Raising a lower bound with dressed operators: 6 electrons in 6 orbitals of the cation [CH2+]SNO with its S–N–O–H8 dihedral at 180°

The cation CH₄NOS⁺ (SMILES [CH2+]SNO), turned about its N–O bond so that the dihedral S–N–O–H8 is 180° (from 128°). Bond lengths in Å: C–S 1.61; S–N 1.65; N–O 1.38. We keep 6 electrons in 6 localized RHF/6-31G orbitals, and freeze the other 34. Filled in the mean field: 1 = σ(N–O), 2 = σ(S–N), 3 = π(C–S). Empty: 4 = π*(C–S), 5 = σ*(S–N), 6 = σ*(N–O).

Let a_p and b_p remove an up and a down electron from orbital p, and E_pq = a_p†a_q + b_p†b_q. Then H = Σ h_pq E_pq + ½ Σ (pq|rs) (E_pq E_rs − δ_qr E_ps) is defined by these rounded integrals, with h_pq = h_qp and (pq|rs) = (qp|rs) = (rs|pq). Any others are set to zero. That can drop small repulsion integrals, apart from their mean field, which we add to h. With that and the rounding, this H is only a model of the active space. Energies are in millihartree.
h11 = −3210, h22 = −3348, h33 = −2253, h44 = −1884, h55 = −2359, h66 = −2298, h12 = −185, h13 = 8, h14 = 9, h15 = 42, h16 = −236, h23 = 14, h24 = 27, h25 = 217, h26 = −55, h34 = 185, h45 = −24, h46 = −8, h56 = 28
(11|11) = 751, (11|22) = 435, (11|33) = 224, (11|44) = 228, (11|55) = 397, (11|66) = 714, (22|22) = 676, (22|33) = 348, (22|44) = 306, (22|55) = 570, (22|66) = 452, (33|33) = 418, (33|44) = 389, (33|55) = 352, (33|66) = 224, (44|44) = 452, (44|55) = 311, (44|66) = 228, (55|55) = 532, (55|66) = 417, (66|66) = 727
(12|12) = 21, (15|15) = 18, (16|16) = 208, (23|23) = 14, (24|24) = 7, (25|25) = 146, (26|26) = 23, (34|34) = 111, (35|35) = 15, (45|45) = 11, (56|56) = 23
(11|12) = 35, (11|14) = −9, (11|15) = 23, (11|16) = −21, (11|24) = −8, (11|25) = −122, (11|26) = 34, (11|34) = −16, (11|45) = 7, (22|12) = 19, (22|15) = −24, (22|16) = 115, (22|23) = −7, (22|24) = −11, (22|25) = −91, (22|34) = −66, (22|56) = 7, (33|15) = −19, (33|16) = 23, (33|25) = 59, (33|34) = −28, (44|15) = −12, (44|16) = 21, (44|25) = 32, (44|34) = 64, (55|12) = 9, (55|15) = −17, (55|16) = 104, (55|24) = −8, (55|25) = −62, (55|34) = −66, (55|56) = 12, (66|12) = 26, (66|14) = −8, (66|15) = 25, (66|16) = −15, (66|24) = −8, (66|25) = −136, (66|26) = 25, (66|34) = −18, (66|45) = 7
(12|15) = −12, (12|16) = 14, (12|25) = −21, (12|26) = 19, (12|34) = 6, (12|56) = −15, (15|16) = −11, (15|25) = −8, (15|26) = −12, (15|34) = 6, (15|56) = 15, (16|25) = −57, (16|34) = −12, (16|56) = 22, (23|24) = −7, (23|35) = 13, (23|45) = −11, (24|35) = −8, (25|26) = −6, (25|34) = −21, (25|56) = −11, (26|56) = −19, (35|45) = −11

E₀ is the lowest energy of this finite-basis H for 6 electrons with total spin 0. ⟨H⟩ is linear in the moments γ_pq = ⟨E_pq⟩ and Γ(pq|rs) = ⟨E_pq E_rs⟩ − δ_qr γ_ps, the spin-free one- and two-electron reduced density matrices (RDMs). As H is real, we can take the state to be real, with γ_pq = γ_qp and Γ(pq|rs) = Γ(rs|pq) = Γ(qp|sr). Minimizing ⟨H⟩ over all values of the moments that meet a chosen set of necessary conditions is a semidefinite program, and gives a lower bound (the variational 2-RDM method, or bootstrap).

Our operators are the excitations E_pq, the triplet excitations M_pq = √6 b_p†a_q, the singlet pairs S_pq = b_q a_p + b_p a_q, the triplet pairs T_pq = √6 a_q a_p, the hole pairs S† and T†, and c_p = √2 a_p and c†. The square roots only clear fractions. Averaging a state over all directions of its spin leaves γ and Γ unchanged, so we always do so, for trial states too. Then γ and Γ determine the averages of our operators' products, through ⟨a_p†a_q⟩ = γ_pq/2, ⟨a_p†b_r†b_s a_q⟩ = [2Γ(pq|rs) + Γ(ps|rq)]/6 and ⟨a_p†a_r†a_s a_q⟩ = [Γ(pq|rs) − Γ(ps|rq)]/6, and the same with a and b exchanged.

The N-representability conditions that we impose are:
- Sum rules, two for the number of electrons and one for the total spin: Σ γ_pp = 6, Σ_r Γ(pq|rr) = 5γ_pq and Σ_r Γ(pr|rq) = −γ_pq.
- The square O†O has ⟨O†O⟩ ≥ 0 for every real combination O of the operators in a chosen basis, so that their moment matrix ⟨A†B⟩ is positive semidefinite. It has a block for each type of operator, and the constant 1 counts as type E. Complete blocks give the P (S, T), Q (S†, T†) and G (E, M) conditions.

For a cubic operator O, the three-body terms cancel in the anticommutator {O†, O} = O†O + OO†, which we take as its square. So ⟨{O†, O}⟩ ≥ 0 is one more condition on the same moments (Erdahl). Cubic operators in the basis get blocks of their own, with entries ⟨{A†, B}⟩. The blocks Ec and Ma hold the products E_pq c_r (spin 1/2) and M_pq a_r (spin 3/2), and if complete they give the T2 condition. Sc and Ta hold S_pq c_r (spin 1/2) and T_pq a_r (spin 3/2), and give T1. Not all are independent, as S_pq c_r + S_qr c_p + S_rp c_q = 0.

This H is small enough to diagonalize, so we do that first. To make a trial state, we take the main kets of the exact lowest state, and optimize and round their amplitudes. This trial state, which we don't normalize, gives an upper bound. In its kets, pq creates the singlet pair a_p†b_q† + a_q†b_p†, and pp creates a_p†b_p†.
ψ = 1000|11 22 33⟩ − 181|11 22 44⟩ − 109|22 33 66⟩ − 84|11 33 55⟩ + 43|11 22 34⟩ + 20|22 44 66⟩ + 16|11 44 55⟩ + 15|16 25 33⟩ − 13|11 23 45⟩ + 11|33 55 66⟩ − 10|12 33 55⟩ − 9|11 22 55⟩ − 9|12 33 56⟩ − 8|11 33 66⟩ − 8|22 33 55⟩ + 7|16 22 34⟩ + 7|22 33 56⟩ + 6|11 25 33⟩ − 6|11 25 44⟩ − 6|12 33 66⟩ − 6|15 22 34⟩ + 5|11 25 34⟩ − 5|22 34 66⟩ + 3|11 33 56⟩ − 3|11 34 55⟩ + 3|16 22 33⟩ − 3|16 25 44⟩ − 2|11 22 45⟩ − 2|11 26 33⟩ − 2|11 33 44⟩ + 2|12 44 55⟩ + 2|12 44 56⟩ − 2|14 22 35⟩ + 2|15 22 44⟩ − 2|15 33 66⟩ + 2|22 44 55⟩ + 2|23 45 66⟩ + 2|26 33 55⟩ − 2|44 55 66⟩ + |11 44 66⟩ + |12 44 66⟩ − |16 22 44⟩ + |16 25 34⟩ + |22 34 56⟩ − |22 44 56⟩ − |25 33 66⟩
Its energy is U ≈ −11880.813, and its correlation energy, counted from its first ket, is 62. The orbitals hold 1.97, 1.98, 1.93, 0.07, 0.02 and 0.03 electrons. By the gap we mean U minus the lower bound, and by a gain or loss a rise or fall of the lower bound. We also use E₀ to judge our progress and decide when to stop.

We start with every linear and quadratic operator in the basis. The bound is then −11883.403.

The solver's cost grows with the size of the moment matrix, so here we add dressed operators: fixed combinations of up to 4 terms, each of which takes only one row. To find candidates, we take the matrix that each cubic block would have if it were complete, as 1 − θ times its value at the minimizer plus θ times its value in ψ. We search it for small submatrices with a negative eigenvalue, and round the lowest eigenvectors of the most promising. There are three ways to use each: imposing only its own square, adding it to the basis as one operator, so that it can mix with the others in its block, and adding each of its terms separately. Each way includes the one before. At each step we try each candidate as one operator, and keep the one that gains most. Afterwards we compare the three ways for the winner and a random sample of the others. Choices are made before rounding, and ties or very near ties are broken arbitrarily. Gains, losses and computed bounds follow from the rounded gaps, so a very small gain or loss shows as zero. Moments, matrix entries, weights and other diagnostics are each rounded from unrounded values, so they can disagree in the last digits, or show as zero when small. Numbers are computed in floating point unless they are called proved. Proved bounds are rounded outwards, and the windows between them come from the printed numbers, as do percentages. By the minimizer we mean the optimal moments, taken near their analytic centre if they aren't unique.

The dual solution is a certificate: it writes ⟨H⟩ as the bound plus nonnegative terms, such as weighted squares. A term's slack is its value in ψ, so the slacks add up to the gap and show where the bound, or ψ, falls short. In a tight certificate, an operator's square can therefore have a large weight only if the operator nearly annihilates ψ. A certificate's split into squares isn't unique, so squares that we quote in different places can come from different splits.

Step 1. The gap is 2.590. We try 17 candidates, and show 5.
Terms with most slack, taking at most one from each block: the square of E45 + 0.76 E23 − 0.6 E44 + 1.88 + … with weight 20 has 0.6; the square of M55 + 0.89 M22 + 0.52 M44 + 0.43 M33 + … with weight 88 has 0.31.
The off-diagonal moments that lower the minimizer's energy most, relative to ψ, are Γ(25|25) = −0.176 (−0.167 in ψ; coefficient 146 in ⟨H⟩, counting every term with this moment), γ25 = 0.0121 (0.0144 in ψ; coefficient 434 in ⟨H⟩), Γ(16|25) = 0.084 (0.077 in ψ; coefficient −114 in ⟨H⟩) and Γ(16|16) = −0.2187 (−0.2153 in ψ; coefficient 208 in ⟨H⟩).
The minimizer has Γ(45|54) = −0.005 (0.000 in ψ; coefficient 11 in ⟨H⟩) and Γ(23|45) = 0.025 (0.015 in ψ; coefficient −22 in ⟨H⟩). For A = E45c2, B = E42c5, C = E32c2 and D = E54c2,
⟨{A†, A}⟩ = 2γ44 − Γ(22|44) + Γ(22|55) + 2Γ(45|54) = 0.001
⟨{A†, B}⟩ = −γ44 − Γ(24|42) + Γ(25|52) − Γ(45|54) = 0.002, ⟨{B†, B}⟩ = 2γ44 + Γ(22|55) + 2Γ(24|42) − Γ(44|55) = −0.003
⟨{A†, C}⟩ = Γ(23|45) = 0.025, ⟨{B†, C}⟩ = −Γ(23|45) − Γ(25|43) = −0.014, ⟨{C†, C}⟩ = γ33 + Γ(22|22) − Γ(22|33) = 0.08
⟨{A†, D}⟩ = 2Γ(45|45) = 0.018, ⟨{B†, D}⟩ = −Γ(45|45) = −0.01, ⟨{C†, D}⟩ = Γ(23|54) = 0.00, ⟨{D†, D}⟩ = 2γ55 + Γ(22|44) − Γ(22|55) + 2Γ(45|54) = 0.16
So O = A − 0.8B − 0.4C − 0.1D has ⟨{O†, O}⟩ = −0.024, against 0.0071 in ψ.
θ | O | ⟨{O†, O}⟩ | in ψ | gain from its square | as one operator | as separate terms
0 | E45c2 − 0.8 E42c5 − 0.4 E32c2 − 0.1 E54c2 | −0.024 | 0.0071 | 0.265 | 0.265 | 0.299
0.7 | E42c5 − E45c2 + 0.3 E32c2 + 0.1 E54c2 | −0.027 | 0.0059 | 0.211 | 0.211 | 0.299
0.7 | M52a5 + 0.1 M43a5 + 0.1 M61a5 | −0.0085 | 0.0012 | 0.417 | 0.417 | 0.529
0 | M52a5 + 0.5 M53a4 + 0.2 M43a5 | −0.012 | 0.0040 | 0.558 | 0.558 | 0.567
0.7 | T12a6 − 0.5 T12a5 + 0.2 T24a5 | −0.0060 | 0.00043 | 0.052 | 0.052 | 0.066
We keep M52a5 + 0.5 M53a4 + 0.2 M43a5. Since M53a4 takes an electron from the nearly empty π*(C–S), and its adjoint takes an electron from the nearly empty σ*(S–N), both nearly annihilate ψ, and its square averages to only 0.0005 there.

Step 2. The gap is 2.032. We try 12 candidates, and show 4.
The minimizer has Γ(55|66) = 0.008 (0.002 in ψ). For A = M51a6 and B = M61a5,
⟨{A†, A}⟩ = 3γ55 − 2Γ(11|55) + Γ(11|66) − Γ(15|51) − Γ(16|61) − 2Γ(55|66) − Γ(56|65) = −0.0035
⟨{A†, B}⟩ = −3Γ(56|56) = −0.016, ⟨{B†, B}⟩ = 3γ66 + Γ(11|55) − 2Γ(11|66) − Γ(15|51) − Γ(16|61) − 2Γ(55|66) − Γ(56|65) = 0.11
So O = A + 0.1B has ⟨{O†, O}⟩ = −0.0056, against 0.00083 in ψ.
θ | O | ⟨{O†, O}⟩ | in ψ | gain from its square | as one operator | as separate terms
0.7 | M51a6 + 0.5 M11a2 − 0.3 M51a5 + 0.02 M25a6 | −0.011 | 0.0006 | 0.195 | 0.197 | 0.260
0 | M51a6 + 0.1 M61a5 | −0.0056 | 0.00083 | 0.122 | 0.163 | 0.369
0 | S26c1 − 0.2 S34c1 | −0.0059 | 0.0014 | 0.026 | 0.026 | 0.114
0 | T12a6 − 0.6 T12a5 | −0.0072 | 0.00053 | 0.086 | 0.086 | 0.097
We keep M51a6 + 0.5 M11a2 − 0.3 M51a5 + 0.02 M25a6. To see why M51a6 and M25a6 go together, note that (M51a6)†|12 33 55⟩ = (M25a6)†|11 22 33⟩. These kets have amplitudes −10 and 1000 in ψ, so they cancel in the adjoint of M51a6 + 0.01 M25a6. Its square averages to 0.0010 in ψ, against 0.0016 for M51a6 alone.

Step 3. The gap is 1.835. We try 16 candidates, and show 4.
Slack in each block or other part of the certificate, leaving out any that rounds to zero: E 0.91, M 0.26, S 0.11, S† 0.08, T 0.10, T† 0.07, Ma 0.31.
Terms with most slack: the square of E11 + 0.97 E66 + 0.36 E21 − 2.36 + … with weight 288 has 0.42; the square of M52a5 + 0.5 M53a4 + 0.2 M43a5 + 0.05 M51a6 + … with weight 73 has 0.29.
The minimizer has γ66 = 0.0267 (0.0259 in ψ) and Γ(12|12) = 0.0057 (0.0031 in ψ; coefficient 21 in ⟨H⟩). For A = S11c6 and B = S22c6,
⟨{A†, A}⟩ = 8 − 8γ11 − 4γ66 + 4Γ(11|11) + 4Γ(11|66) = −0.0004
⟨{A†, B}⟩ = 4Γ(12|12) = 0.023, ⟨{B†, B}⟩ = 8 − 8γ22 − 4γ66 + 4Γ(22|22) + 4Γ(22|66) = 0.15
So O = A − 0.1B has ⟨{O†, O}⟩ = −0.0035, against 0.00055 in ψ.
θ | O | ⟨{O†, O}⟩ | in ψ | gain from its square | as one operator | as separate terms
0.7 | M22a5 + 0.1 M12a6 + 0.1 M32a4 − 0.01 M51a2 | −0.0059 | 0.00071 | 0.214 | 0.218 | 0.241
0.7 | M31a6 − 0.1 M31a5 | −0.0068 | 0.0019 | 0.024 | 0.024 | 0.030
0 | S14c6 − 0.8 S46c1 − 0.3 S14c5 − 0.2 S35c6 | −0.016 | 0.011 | 0.018 | 0.018 | 0.046
0 | S11c6 − 0.1 S22c6 | −0.0035 | 0.00055 | 0.039 | 0.039 | 0.039
We keep M22a5 + 0.1 M12a6 + 0.1 M32a4 − 0.01 M51a2. Since M12a6 takes an electron from the nearly empty σ*(N–O), and its adjoint puts an electron into the nearly full σ(S–N), both nearly annihilate ψ, and its square averages to only 0.12 there.

Step 4. The gap is 1.617. We try 15 candidates, and show 5.
The minimizer has Γ(44|55) = 0.009 (0.002 in ψ) and Γ(22|44) = 0.1365 (0.1341 in ψ). For A = M42a5 and B = M42a6,
⟨{A†, A}⟩ = 3γ44 − 2Γ(22|44) + Γ(22|55) − Γ(24|42) − Γ(25|52) − 2Γ(44|55) − Γ(45|54) = −0.006
⟨{A†, B}⟩ = Γ(22|56) − Γ(25|62) − 2Γ(44|56) − Γ(45|64) = −0.009, ⟨{B†, B}⟩ = 3γ44 − 2Γ(22|44) + Γ(22|66) − Γ(24|42) − Γ(26|62) − 2Γ(44|66) − Γ(46|64) = 0.05
So O = A + 0.2B has ⟨{O†, O}⟩ = −0.0076, against 0.0040 in ψ.
θ | O | ⟨{O†, O}⟩ | in ψ | gain from its square | as one operator | as separate terms
0 | E33c3 − 0.8 E44c3 + 0.5 E34c4 − 0.46 E11c3 | −0.015 | 0.042 | 0.002 | 0.002 | 0.002
0.7 | M42a5 + 0.1 M42a6 + 0.05 M52a4 | −0.0089 | 0.0020 | 0.054 | 0.054 | 0.069
0.7 | M42a5 + 0.05 M52a4 | −0.0076 | 0.0019 | 0.058 | 0.059 | 0.063
0 | M42a5 + 0.2 M42a6 | −0.0076 | 0.0040 | 0.014 | 0.015 | 0.045
0 | T23a5 + 0.2 T23a6 − 0.1 T12a4 | −0.0073 | 0.0044 | 0.013 | 0.013 | 0.033
We keep M42a5 + 0.05 M52a4.

Step 5. The gap is 1.558. We try 17 candidates, and show 4.
The minimizer has Γ(44|66) = 0.030 (0.002 in ψ). For A = E44c3, B = E66c3 and C = E34c4,
⟨{A†, A}⟩ = 2γ44 + 2Γ(44|44) = 0.270
⟨{A†, B}⟩ = 2Γ(44|66) = 0.059, ⟨{B†, B}⟩ = 2γ66 + 2Γ(66|66) = 0.103
⟨{A†, C}⟩ = −2Γ(34|34) = 0.704, ⟨{B†, C}⟩ = 0, ⟨{C†, C}⟩ = γ33 − Γ(33|44) + Γ(44|44) = 1.99
So O = A − 0.5B − 0.35C has ⟨{O†, O}⟩ = −0.012, against 0.039 in ψ.
θ | O | ⟨{O†, O}⟩ | in ψ | gain from its square | as one operator | as separate terms
0 | E44c3 − 0.5 E66c3 − 0.35 E34c4 | −0.012 | 0.039 | 0.001 | 0.001 | 0.001
0 | M61a6 + 0.1 M52a6 | −0.0019 | 0.00054 | 0.050 | 0.092 | 0.106
0 | S44c1 + 0.2 S33c1 − 0.1 S44c2 | −0.010 | 0.10 | 0.001 | 0.001 | 0.001
0 | S22c5 − 0.2 S11c5 | −0.0023 | 0.0038 | 0.020 | 0.020 | 0.037
We keep M61a6 + 0.1 M52a6.

Step 6. The gap is 1.466. We try 16 candidates, and show 6.
The minimizer has γ66 = 0.0266 (0.0259 in ψ) and Γ(56|56) = 0.0062 (0.0033 in ψ; coefficient 23 in ⟨H⟩). For A = S66c1 and B = S55c1,
⟨{A†, A}⟩ = 8 − 4γ11 − 8γ66 + 4Γ(11|66) + 4Γ(66|66) = 0.0016
⟨{A†, B}⟩ = 4Γ(56|56) = 0.0248, ⟨{B†, B}⟩ = 8 − 4γ11 − 8γ55 + 4Γ(11|55) + 4Γ(55|55) = 0.145
So O = A − 0.2B has ⟨{O†, O}⟩ = −0.0025, against 0.0034 in ψ.
θ | O | ⟨{O†, O}⟩ | in ψ | gain from its square | as one operator | as separate terms
0.7 | M23a4 + 0.5 M33a6 + 0.03 M32a4 + 0.02 M34a6 | −0.0055 | 0.0013 | 0.007 | 0.010 | 0.025
0.7 | M23a4 + 0.5 M33a6 + 0.02 M34a6 | −0.0052 | 0.0015 | 0.006 | 0.009 | 0.023
0 | S22c5 − 0.2 S11c5 | −0.0030 | 0.0038 | 0.031 | 0.031 | 0.050
0.7 | S26c1 − 0.3 S22c5 + 0.2 S13c4 − 0.04 S55c1 | −0.0024 | 0.00068 | 0.012 | 0.012 | 0.026
0 | S66c1 − 0.2 S55c1 | −0.0025 | 0.0034 | 0.020 | 0.020 | 0.030
0 | T12a5 + 0.7 T23a4 − 0.6 T24a5 + 0.2 T14a5 | −0.010 | 0.0057 | 0.022 | 0.022 | 0.033
We keep S22c5 − 0.2 S11c5.

Step 7. The gap is 1.435. We try 17 candidates, and show 6.
The minimizer has Γ(11|44) = 0.111 (0.134 in ψ) and Γ(12|44) = 0.010 (0.001 in ψ; coefficient 0 in ⟨H⟩). For A = S44c1, B = S44c2, C = S33c1 and D = S33c2,
⟨{A†, A}⟩ = 8 − 4γ11 − 8γ44 + 4Γ(11|44) + 4Γ(44|44) = 0.250
⟨{A†, B}⟩ = −4γ12 + 4Γ(12|44) = 0.026, ⟨{B†, B}⟩ = 8 − 4γ22 − 8γ44 + 4Γ(22|44) + 4Γ(44|44) = 0.311
⟨{A†, C}⟩ = 4Γ(34|34) = −1.409, ⟨{B†, C}⟩ = 0, ⟨{C†, C}⟩ = 8 − 4γ11 − 8γ33 + 4Γ(11|33) + 4Γ(33|33) = 7.71
⟨{A†, D}⟩ = 0, ⟨{B†, D}⟩ = 4Γ(34|34) = −1.41, ⟨{C†, D}⟩ = −4γ12 + 4Γ(12|33) = −0.03, ⟨{D†, D}⟩ = 8 − 4γ22 − 8γ33 + 4Γ(22|33) + 4Γ(33|33) = 7.65
So O = A − 0.4B + 0.2C − 0.07D has ⟨{O†, O}⟩ = −0.017, against 0.11 in ψ.
θ | O | ⟨{O†, O}⟩ | in ψ | gain from its square | as one operator | as separate terms
0 | E13c4 − 0.7 E14c3 | −0.0051 | 0.0027 | 0.007 | 0.007 | 0.009
0.7 | M23a4 + 0.12 M32a4 − 0.02 M42a3 | −0.0020 | 0.00015 | 0.019 | 0.025 | 0.064
0 | S44c1 − 0.4 S44c2 + 0.2 S33c1 − 0.07 S33c2 | −0.017 | 0.11 | 0.000 | 0.001 | 0.002
0.7 | S26c1 − 0.3 S22c5 − 0.03 S55c1 | −0.0017 | 0.00047 | 0.014 | 0.040 | 0.057
0.7 | T23a4 + 0.7 T12a5 | −0.0058 | 0.00089 | 0.020 | 0.020 | 0.020
0 | T34a6 − 0.9 T15a6 | −0.0077 | 0.0017 | 0.019 | 0.019 | 0.020
We keep S26c1 − 0.3 S22c5 − 0.03 S55c1.

Step 8. The gap is 1.395. We try 17 candidates, and show 5.
The minimizer has γ55 = 0.0192 (0.0179 in ψ) and γ44 = 0.0702 (0.0682 in ψ). For A = T12a5 and B = T23a4,
⟨{A†, A}⟩ = 6 − 3γ11 − 3γ22 − 3γ55 + Γ(11|22) + Γ(11|55) − Γ(12|21) − Γ(15|51) + Γ(22|55) − Γ(25|52) = −0.001
⟨{A†, B}⟩ = −Γ(13|54) + Γ(14|53) = −0.0040, ⟨{B†, B}⟩ = 6 − 3γ22 − 3γ33 − 3γ44 + Γ(22|33) + Γ(22|44) − Γ(23|32) − Γ(24|42) + Γ(33|44) − Γ(34|43) = 0.000
So O = A + 0.8B has ⟨{O†, O}⟩ = −0.0074, against 0.0017 in ψ.
θ | O | ⟨{O†, O}⟩ | in ψ | gain from its square | as one operator | as separate terms
0.7 | M23a4 + 0.5 M33a6 + 0.02 M34a6 | −0.0059 | 0.0015 | 0.007 | 0.013 | 0.022
0 | M11a2 − 0.7 M62a6 + 0.7 M63a4 | −0.0041 | 0.0011 | 0.018 | 0.035 | 0.061
0 | S33c4 + 0.02 S55c4 | −0.0019 | 0.0010 | 0.016 | 0.017 | 0.020
0 | S13c6 + 0.5 S12c6 − 0.1 S11c5 − 0.1 S35c6 | −0.0058 | 0.0040 | 0.003 | 0.008 | 0.035
0 | T12a5 + 0.8 T23a4 | −0.0074 | 0.0017 | 0.021 | 0.021 | 0.022
We keep M11a2 − 0.7 M62a6 + 0.7 M63a4.

Step 9. The gap is 1.360. We try 17 candidates, and show 5.
Slack by part: E 0.68, M 0.07, S 0.09, S† 0.06, T 0.04, T† 0.03, Ma 0.31, Sc 0.08.
The minimizer has γ55 = 0.0189 (0.0179 in ψ) and γ44 = 0.0702 (0.0682 in ψ). For A = T12a5 and B = T23a4,
⟨{A†, A}⟩ = 6 − 3γ11 − 3γ22 − 3γ55 + Γ(11|22) + Γ(11|55) − Γ(12|21) − Γ(15|51) + Γ(22|55) − Γ(25|52) = −0.0016
⟨{A†, B}⟩ = −Γ(13|54) + Γ(14|53) = −0.0018, ⟨{B†, B}⟩ = 6 − 3γ22 − 3γ33 − 3γ44 + Γ(22|33) + Γ(22|44) − Γ(23|32) − Γ(24|42) + Γ(33|44) − Γ(34|43) = 0.000
So O = A + 0.6B has ⟨{O†, O}⟩ = −0.0038, against 0.0016 in ψ.
θ | O | ⟨{O†, O}⟩ | in ψ | gain from its square | as one operator | as separate terms
0 | M23a4 + 0.8 M33a6 + 0.03 M34a6 | −0.0048 | 0.0031 | 0.002 | 0.006 | 0.028
0 | M23a4 + 0.2 M33a5 | −0.0014 | 0.00069 | 0.007 | 0.011 | 0.023
0 | S46c3 − 0.02 S44c6 | −0.0028 | 0.0016 | 0.001 | 0.001 | 0.001
0.7 | S22c5 + 0.6 S25c1 + 0.13 S22c6 − 0.1 S11c5 | −0.0044 | 0.0015 | 0.067 | 0.088 | 0.090
0 | T12a5 + 0.6 T23a4 | −0.0038 | 0.0016 | 0.006 | 0.006 | 0.007
We keep S22c5 + 0.6 S25c1 + 0.13 S22c6 − 0.1 S11c5.

Step 10. The gap is 1.272. We try 15 candidates, and show 5.
Off the diagonal, the energy is lowered most by Γ(11|26) = −0.025 (−0.007 in ψ; coefficient 68 in ⟨H⟩), Γ(15|33) = 0.025 (0.000 in ψ; coefficient −38 in ⟨H⟩), Γ(15|22) = 0.015 (−0.003 in ψ; coefficient −48 in ⟨H⟩) and Γ(25|66) = 0.0027 (0.0007 in ψ; coefficient −272 in ⟨H⟩).
The minimizer has Γ(33|66) = 0.020 (0.050 in ψ) and Γ(36|63) = −0.008 (−0.025 in ψ; coefficient 0 in ⟨H⟩). For A = T34a5, B = T13a6 and C = T23a6,
⟨{A†, A}⟩ = 6 − 3γ33 − 3γ44 − 3γ55 + Γ(33|44) + Γ(33|55) − Γ(34|43) − Γ(35|53) + Γ(44|55) − Γ(45|54) = −0.0009
⟨{A†, B}⟩ = −Γ(14|65) + Γ(15|64) = −0.0021, ⟨{B†, B}⟩ = 6 − 3γ11 − 3γ33 − 3γ66 + Γ(11|33) + Γ(11|66) − Γ(13|31) − Γ(16|61) + Γ(33|66) − Γ(36|63) = 0.0021
⟨{A†, C}⟩ = −Γ(24|65) + Γ(25|64) = −0.001, ⟨{B†, C}⟩ = −3γ12 + Γ(12|33) + Γ(12|66) − Γ(13|32) − Γ(16|62) = −0.009, ⟨{C†, C}⟩ = 6 − 3γ22 − 3γ33 − 3γ66 + Γ(22|33) + Γ(22|66) − Γ(23|32) − Γ(26|62) + Γ(33|66) − Γ(36|63) = 0.029
So O = A + 0.9B + 0.3C has ⟨{O†, O}⟩ = −0.0058, against 0.0092 in ψ.
θ | O | ⟨{O†, O}⟩ | in ψ | gain from its square | as one operator | as separate terms
0 | E44c3 − 0.6 E66c3 − 0.4 E34c4 | −0.017 | 0.054 | 0.002 | 0.002 | 0.003
0.7 | M23a4 + 0.14 M32a4 − 0.1 M64a6 − 0.02 M42a3 | −0.0025 | 0.00034 | 0.013 | 0.030 | 0.073
0 | S44c1 − 0.3 S44c2 + 0.2 S33c1 − 0.05 S33c2 | −0.029 | 0.11 | 0.002 | 0.006 | 0.008
0 | T34a5 + 0.9 T13a6 + 0.3 T23a6 | −0.0058 | 0.0092 | 0.004 | 0.004 | 0.008
0.7 | T12a6 + 0.3 T24a5 − 0.2 T12a5 | −0.0024 | 0.00018 | 0.008 | 0.008 | 0.009
We keep M23a4 + 0.14 M32a4 − 0.1 M64a6 − 0.02 M42a3.

Step 11. The gap is 1.242. We try 16 candidates, and show 5.
Terms with most slack: the square of E11 + 0.98 E66 − 0.5 E16 − 1.83 + … with weight 243 has 0.21; the square of M61a6 + 0.68 M52a5 + 0.34 M53a4 − 0.21 M23a4 + … with weight 71 has 0.13; the square of S22c5 + 0.42 S25c1 − 0.32 S26c1 − 0.11 S11c5 + … with weight 45 has 0.06.
The minimizer has γ44 = 0.0697 (0.0682 in ψ). For A = S33c4 and B = S55c4,
⟨{A†, A}⟩ = 8 − 8γ33 − 4γ44 + 4Γ(33|33) + 4Γ(33|44) = 0.0000
⟨{A†, B}⟩ = 4Γ(35|35) = −0.15, ⟨{B†, B}⟩ = 8 − 4γ44 − 8γ55 + 4Γ(44|55) + 4Γ(55|55) = 7.66
So O = A + 0.02B has ⟨{O†, O}⟩ = −0.0029, against 0.0010 in ψ.
θ | O | ⟨{O†, O}⟩ | in ψ | gain from its square | as one operator | as separate terms
0 | M31a4 − 0.3 M32a4 − 0.2 M41a3 + 0.05 M42a3 | −0.019 | 0.081 | 0.001 | 0.027 | 0.046
0.7 | M53a4 − 0.26 M44a5 + 0.2 M63a4 + 0.02 M34a5 | −0.0019 | 0.00014 | 0.012 | 0.029 | 0.067
0.7 | M53a4 + 0.01 M34a5 | −0.0012 | 0.00003 | 0.005 | 0.023 | 0.042
0 | S33c4 + 0.02 S55c4 | −0.0029 | 0.0010 | 0.019 | 0.019 | 0.020
0 | S44c1 − 0.3 S44c2 + 0.2 S33c1 − 0.05 S33c2 | −0.028 | 0.11 | 0.001 | 0.002 | 0.004
We keep M53a4 − 0.26 M44a5 + 0.2 M63a4 + 0.02 M34a5. Note that (M53a4)†|11 22 55⟩ = (M34a5)†|11 22 33⟩. These kets have amplitudes −9 and 1000 in ψ, so they cancel in the adjoint of M53a4 + 0.009 M34a5. Its square averages to 0.000026 in ψ, against 0.00048 for M53a4 alone.

Step 12. The gap is 1.213. We try 16 candidates, and show 4.
The minimizer has Γ(44|44) = 0.0648 (0.0634 in ψ) and Γ(23|45) = 0.020 (0.015 in ψ; coefficient −22 in ⟨H⟩). For A = M43a4 and B = M52a4,
⟨{A†, A}⟩ = 3γ44 − Γ(33|44) − 2Γ(34|43) − 3Γ(44|44) = 0.0019
⟨{A†, B}⟩ = −2Γ(23|45) − Γ(25|43) = −0.029, ⟨{B†, B}⟩ = 3γ55 + Γ(22|44) − 2Γ(22|55) − Γ(24|42) − Γ(25|52) − 2Γ(44|55) − Γ(45|54) = 0.24
So O = A + 0.1B has ⟨{O†, O}⟩ = −0.0015, against 0.00044 in ψ.
θ | O | ⟨{O†, O}⟩ | in ψ | gain from its square | as one operator | as separate terms
0.7 | E31c6 − E36c1 − 0.9 E26c1 + 0.1 E45c6 | −0.012 | 0.0046 | 0.012 | 0.012 | 0.017
0 | M43a4 + 0.1 M52a4 | −0.0015 | 0.00044 | 0.016 | 0.031 | 0.041
0 | M31a6 + 0.1 M45a6 | −0.0018 | 0.0028 | 0.009 | 0.012 | 0.018
0 | S44c1 + 0.2 S33c1 | −0.025 | 0.10 | 0.001 | 0.004 | 0.004
We keep M43a4 + 0.1 M52a4.

Step 13. The gap is 1.182. We try 15 candidates, and show 5.
The minimizer has Γ(44|66) = 0.0328 (0.002 in ψ), γ33 = 1.93, γ44 = 0.0697, γ66 = 0.027, Γ(33|44) = 0.005, Γ(33|66) = 0.02, Γ(34|34) = −0.351, Γ(44|44) = 0.0644 and Γ(66|66) = 0.024. For O = E44c3 − 0.5 E66c3 − 0.4 E34c4 − 0.1 E33c3,
⟨{O†, O}⟩ = [2γ44 + 2Γ(44|44)] + 0.25[2γ66 + 2Γ(66|66)] + 0.16[γ33 − Γ(33|44) + Γ(44|44)] + 0.01γ33 − 2Γ(44|66) + 1.68Γ(34|34) − 0.2Γ(33|44) + 0.1Γ(33|66) = 0.631 (diagonal) − 0.654 (cross terms) = −0.023, against 0.039 in ψ.
θ | O | ⟨{O†, O}⟩ | in ψ | gain from its square | as one operator | as separate terms
0 | E44c3 − 0.5 E66c3 − 0.4 E34c4 − 0.1 E33c3 | −0.023 | 0.039 | 0.004 | 0.004 | 0.006
0 | E44c3 − 0.6 E66c3 − 0.4 E34c4 | −0.017 | 0.054 | 0.002 | 0.002 | 0.003
0 | M31a4 − 0.3 M32a4 − 0.2 M41a3 + 0.05 M42a3 | −0.023 | 0.081 | 0.002 | 0.021 | 0.036
0 | S44c1 − 0.3 S44c2 + 0.2 S33c1 − 0.05 S33c2 | −0.032 | 0.11 | 0.002 | 0.006 | 0.008
0 | T23a5 − 0.5 T12a6 + 0.5 T13a6 + 0.5 T23a6 | −0.011 | 0.019 | 0.004 | 0.004 | 0.011
We keep M31a4 − 0.3 M32a4 − 0.2 M41a3 + 0.05 M42a3. Note that M32a4|11 22 44⟩ = −M42a3|11 22 33⟩. These kets have amplitudes −181 and 1000 in ψ, so they cancel in M32a4 − 0.18 M42a3. Its square averages to 0.044 in ψ, against 0.24 for M32a4 alone.

Step 14. The gap is 1.161. We try 16 candidates, and show 5.
The minimizer has Γ(33|66) = 0.038 (0.050 in ψ) and Γ(26|63) = −0.0022 (0.0000 in ψ; coefficient 0 in ⟨H⟩). For A = S26c1, B = S36c1 and C = S46c1,
⟨{A†, A}⟩ = 4 − 2γ11 − 2γ22 − 2γ66 + Γ(11|22) + Γ(11|66) + 2Γ(22|66) + 2Γ(26|62) = 0.0005
⟨{A†, B}⟩ = −2γ23 + Γ(11|23) + 2Γ(23|66) + 2Γ(26|63) = −0.0049, ⟨{B†, B}⟩ = 4 − 2γ11 − 2γ33 − 2γ66 + Γ(11|33) + Γ(11|66) + 2Γ(33|66) + 2Γ(36|63) = 0.005
⟨{A†, C}⟩ = −2γ24 + Γ(11|24) + 2Γ(24|66) + 2Γ(26|64) = −0.0024, ⟨{B†, C}⟩ = −2γ34 + Γ(11|34) + 2Γ(34|66) + 2Γ(36|64) = 0.000, ⟨{C†, C}⟩ = 4 − 2γ11 − 2γ44 − 2γ66 + Γ(11|44) + Γ(11|66) + 2Γ(44|66) + 2Γ(46|64) = 0.002
So O = A + 0.6B + 0.5C has ⟨{O†, O}⟩ = −0.0055, against 0.0023 in ψ.
θ | O | ⟨{O†, O}⟩ | in ψ | gain from its square | as one operator | as separate terms
0 | M11a5 − 0.9 M31a6 − 0.5 M51a6 − 0.2 M12a6 | −0.0079 | 0.0042 | 0.005 | 0.009 | 0.055
0.7 | M23a4 − 0.4 M22a5 − 0.2 M11a5 + 0.2 M64a6 | −0.0019 | 0.00052 | 0.006 | 0.021 | 0.047
0 | S26c1 + 0.7 S36c1 + 0.6 S46c1 − 0.1 S36c5 | −0.0079 | 0.0035 | 0.007 | 0.011 | 0.013
0 | S26c1 + 0.6 S36c1 + 0.5 S46c1 | −0.0055 | 0.0023 | 0.006 | 0.010 | 0.012
0.7 | T12a6 − 0.3 T23a5 | −0.0016 | 0.00017 | 0.005 | 0.005 | 0.006
We keep M23a4 − 0.4 M22a5 − 0.2 M11a5 + 0.2 M64a6.

Step 15. The gap is 1.140. We try 15 candidates, and show 5.
The minimizer has γ44 = 0.0696 (0.0682 in ψ). For A = T23a4 and B = T12a6,
⟨{A†, A}⟩ = 6 − 3γ22 − 3γ33 − 3γ44 + Γ(22|33) + Γ(22|44) − Γ(23|32) − Γ(24|42) + Γ(33|44) − Γ(34|43) = −0.0001
⟨{A†, B}⟩ = −Γ(13|64) + Γ(14|63) = −0.00057, ⟨{B†, B}⟩ = 6 − 3γ11 − 3γ22 − 3γ66 + Γ(11|22) + Γ(11|66) − Γ(12|21) − Γ(16|61) + Γ(22|66) − Γ(26|62) = 0.0001
So O = A + 0.8B has ⟨{O†, O}⟩ = −0.00095, against 0.000023 in ψ.
θ | O | ⟨{O†, O}⟩ | in ψ | gain from its square | as one operator | as separate terms
0 | E31c6 + 0.1 E45c6 | −0.0016 | 0.0030 | 0.001 | 0.001 | 0.001
0 | M11a5 − M31a6 − 0.6 M51a6 − 0.2 M12a6 | −0.0078 | 0.0046 | 0.004 | 0.011 | 0.061
0 | S66c1 + 0.7 S56c2 + 0.5 S11c6 − 0.3 S55c1 | −0.0041 | 0.0033 | 0.023 | 0.034 | 0.055
0 | T23a4 + 0.8 T12a6 | −0.00095 | 0.000023 | 0.009 | 0.009 | 0.010
0 | T15a6 + 0.8 T34a5 | −0.0010 | 0.00002 | 0.009 | 0.009 | 0.010
We keep S66c1 + 0.7 S56c2 + 0.5 S11c6 − 0.3 S55c1.

With 15 dressed operators, the bound is −11881.919 and the gap is 1.106. We stop here to keep the program small. The operators' squares alone would leave a gap of 1.328, and their separate terms (35 operators) would leave 0.858.
For comparison, a greedy search with up to 15 plain operators, which also adds many operators at once and prunes them, picks these, with the gap after each: M43a5, M52a5 and M53a4 → 2.023; M61a5 → 1.848; M51a6 → 1.451; M34a5 → 1.391; M11a2 → 1.343; M15a6 → 1.300; M25a6 → 1.264; M61a6 → 1.212; M21a2 → 1.162; M52a6 → 1.112; M31a6 → 1.076; M21a5 → 1.036; M51a5 → 0.987.

Completing every cubic block would leave a gap of 0.112.

The sum-of-squares certificate for the conditions that we chose, rounded to rational numbers and verified in exact arithmetic, proves E₀ ≥ −11881.920. These are some of its main squares:
weight | operator | slack
530 | E16 − 0.2 E11 − 0.19 E66 + 0.67 + … | 0.12
425 | E25 − 0.2 E66 − 0.18 E11 + 0.16 E33 + … | 0.10
217 | E11 + 0.99 E66 + 0.28 E21 − 1.85 + … | 0.17
157 | E34 + 0.42 E44 + 0.33 E33 − 0.74 + … | 0.09
88 | S66 + 0.18 S55 + 0.11 S11 − 0.09 S56 + … | 0.02
45 | S44 + 0.6 S34 + 0.29 S55 + 0.16 S33 + … | 0.02
The sum E11 + E66 counts the electrons in σ(N–O) and σ*(N–O) together, and that number fluctuates much less than its parts: its variance is 0.0010 in ψ, against 0.049 for E11 alone.

With the trial state, we have proved −11881.920 ≤ E₀ ≤ −11880.813, a window of 1.107, or 1.8% of ψ's correlation energy. Our earlier diagonalization gave E₀ ≈ −11880.882, so the lower bound is off by 1.038 and the upper by 0.069.